Necessary and sufficient conditions for the well e^(−r) + 4r²e^(−3r) to bind

In the continuum in three dimensions, H = −∇² − g v(r) (ħ = 1, mass ½), with v(r) = e^(−r) + 4r²e^(−3r). For angular momenta ℓ = 0, 1, 2, 3, 4, 7 and 12, bound the coupling at which the first bound state appears.

Bounds and their coefficients are rounded outwards (lower bounds down, sufficient couplings up). The table of lower bounds and the errors come from the printed numbers.

With t = ln r and λ = ℓ + ½, a sector binds exactly when some w(t), which stands for √r times the radial function, has ∫(w′² + λ²w²) dt < g∫q w² dt, where q = r²v. Hölder's inequality and the sharp Sobolev inequality on the line then require g^p I(p) ≥ C(2λ)^(2p−1), with I(p) = ∫q^p dt and C = p^p Γ(p)²/((p − 1)^(p−1) Γ(2p)) (Glaser–Martin–Grosse–Thirring). p = 1 is Bargmann's condition.

I(1) = ∫ [r e^(−r) + 4r³e^(−3r)] dr = 1 + 8/27 = 35/27 ≈ 1.29630, so g ≥ 54λ/35
I(5/4) = ∫ r^(3/2) (e^(−r) + 4r²e^(−3r))^(5/4) dr ≈ 1.06370, so g ≥ 2.4541λ^(6/5)
I(3/2) = ∫ r²(e^(−r) + 4r²e^(−3r))^(3/2) dr ≈ 0.893302, so g ≥ 2.7532λ^(4/3)
I(2) = ∫ [r³e^(−2r) + 8r⁵e^(−4r) + 16r⁷e^(−6r)] dr = 3/8 + 15/64 + 35/729 = 30671/46656 ≈ 0.657386, so g ≥ 2.8483λ^(3/2)
I(3) = ∫ [r⁵e^(−3r) + 12r⁷e^(−5r) + 48r⁹e^(−7r) + 64r¹¹e^(−9r)] dr ≈ 0.390146, so g ≥ 2.6426λ^(5/3)
I(4) = ∫ [r⁷e^(−4r) + 16r⁹e^(−6r) + 96r¹¹e^(−8r) + 256r¹³e^(−10r) + 256r¹⁵e^(−12r)] dr ≈ 0.246441, so g ≥ 2.4353λ^(7/4)
I(6) = ∫ [r¹¹e^(−6r) + 24r¹³e^(−8r) + 240r¹⁵e^(−10r) + 1280r¹⁷e^(−12r) + 3840r¹⁹e^(−14r) + 6144r²¹e^(−16r) + 4096r²³e^(−18r)] dr ≈ 0.107480, so g ≥ 2.1637λ^(11/6)
p → ∞ is Hardy's bound. q peaks at r ≈ 1.63, where dq/dr = −r(r − 2)e^(−r) − 4r³(3r − 4)e^(−3r) vanishes, and q ≤ 0.73295 gives g ≥ 1.3643λ².

The resulting lower bounds on g are:
ℓ | p = 1 | 5/4 | 3/2 | 2 | 3 | 4 | 6 | ∞
0 | 0.771 | 1.068 | 1.0926 | 1.007 | 0.832 | 0.724 | 0.607 | 0.341
1 | 2.31 | 3.99 | 4.72 | 5.232 | 5.194 | 4.95 | 4.55 | 3.06
2 | 3.85 | 7.36 | 9.34 | 11.25 | 12.169 | 12.104 | 11.60 | 8.52
3 | 5.40 | 11.0 | 14.6 | 18.6 | 21.32 | 21.810 | 21.51 | 16.7
4 | 6.94 | 14.9 | 20.4 | 27.1 | 32.4 | 33.85 | 34.099 | 27.6
7 | 11.5 | 27.5 | 40.4 | 58.5 | 75.9 | 82.7 | 86.99 | 76.7
12 | 19.2 | 50.8 | 79.8 | 125 | 177 | 202 | 221.9 | 213

As v never rises, the s wave also needs √g ∫√v dr ≥ π/2 (Calogero–Cohn), and ∫√v dr ≈ 2.23456 gives g ≥ 0.49. Martin's s-wave condition is g² ∫v dr ∫r²v dr ≥ 1. Here ∫v dr = 1 + 8/27 = 35/27 ≈ 1.29630 and ∫r²v dr = 2 + 32/81 = 194/81 ≈ 2.39506, so g ≥ 0.56.

Any trial w gives a sufficient coupling, the left side's integral over the right's. Calogero's has a kink at r = R, and the Sobolev optimizers are smooth.
ℓ = 0: √min(r/R, R/r) with R = 1.6 gives 1/0.79073, or 1.27. √sech(ln(r/1.5)) gives (3π/8)/1.07108, or 1.1000.
ℓ = 1: min(r/R, R/r)^(3/2) with R = 1.6 gives 3/0.41430, or 7.25. sech(3 ln(r/1.6)/2) gives 4/0.750207, or 5.332.
ℓ = 2: min(r/R, R/r)^(5/2) with R = 1.6 gives 5/0.27239, or 18.4. sech²(5 ln(r/1.6)/4) gives 8/0.654870, or 12.217.
ℓ = 3: min(r/R, R/r)^(7/2) with R = 1.6 gives 7/0.20100, or 34.9. sech³(7 ln(r/1.6)/6) gives (64/5)/0.586127, or 21.839.
ℓ = 4: min(r/R, R/r)^(9/2) with R = 1.6 gives 9/0.15869, or 56.8. sech⁵(9 ln(r/1.6)/10) gives (1536/77)/0.582190, or 34.264.
ℓ = 7: min(r/R, R/r)^(15/2) with R = 1.6 gives 15/0.096741, or 155.1. sech⁸(15 ln(r/1.6)/16) gives (98304/2431)/0.460941, or 87.729.
ℓ = 12: min(r/R, R/r)^(25/2) with R = 1.6 gives 25/0.058400, or 429. sech⁸(25 ln(r/1.6)/16) gives (163840/2431)/0.289836, or 232.6.

A validated node count gives the true thresholds, and relative errors are measured from the middle of its interval. The table has them for the better upper bound and for the best finite p above. Its last columns share out the latter's loss, unless that is negligible, between the two inequalities, in the true state (uncertified).
ℓ | between | upper bound's error | p | its error | Hölder's share | Sobolev's
0 | 1.09807 and 1.09808 | 0.18% | 3/2 | 0.50% | 80% | 20%
1 | 5.2933 and 5.2934 | 0.73% | 2 | 1.2% | 60% | 40%
2 | 12.1974 and 12.1975 | 0.16% | 3 | 0.23% | 61% | 39%
3 | 21.8263 and 21.8264 | 0.058% | 4 | 0.075% | 62% | 38%
4 | 34.1837 and 34.1838 | 0.23% | 6 | 0.25% | 55% | 45%
7 | 87.6314 and 87.6315 | 0.11% | 6 | 0.73% | 53% | 47%
12 | 231.29 and 231.30 | 0.56% | 6 | 4.1% | 53% | 47%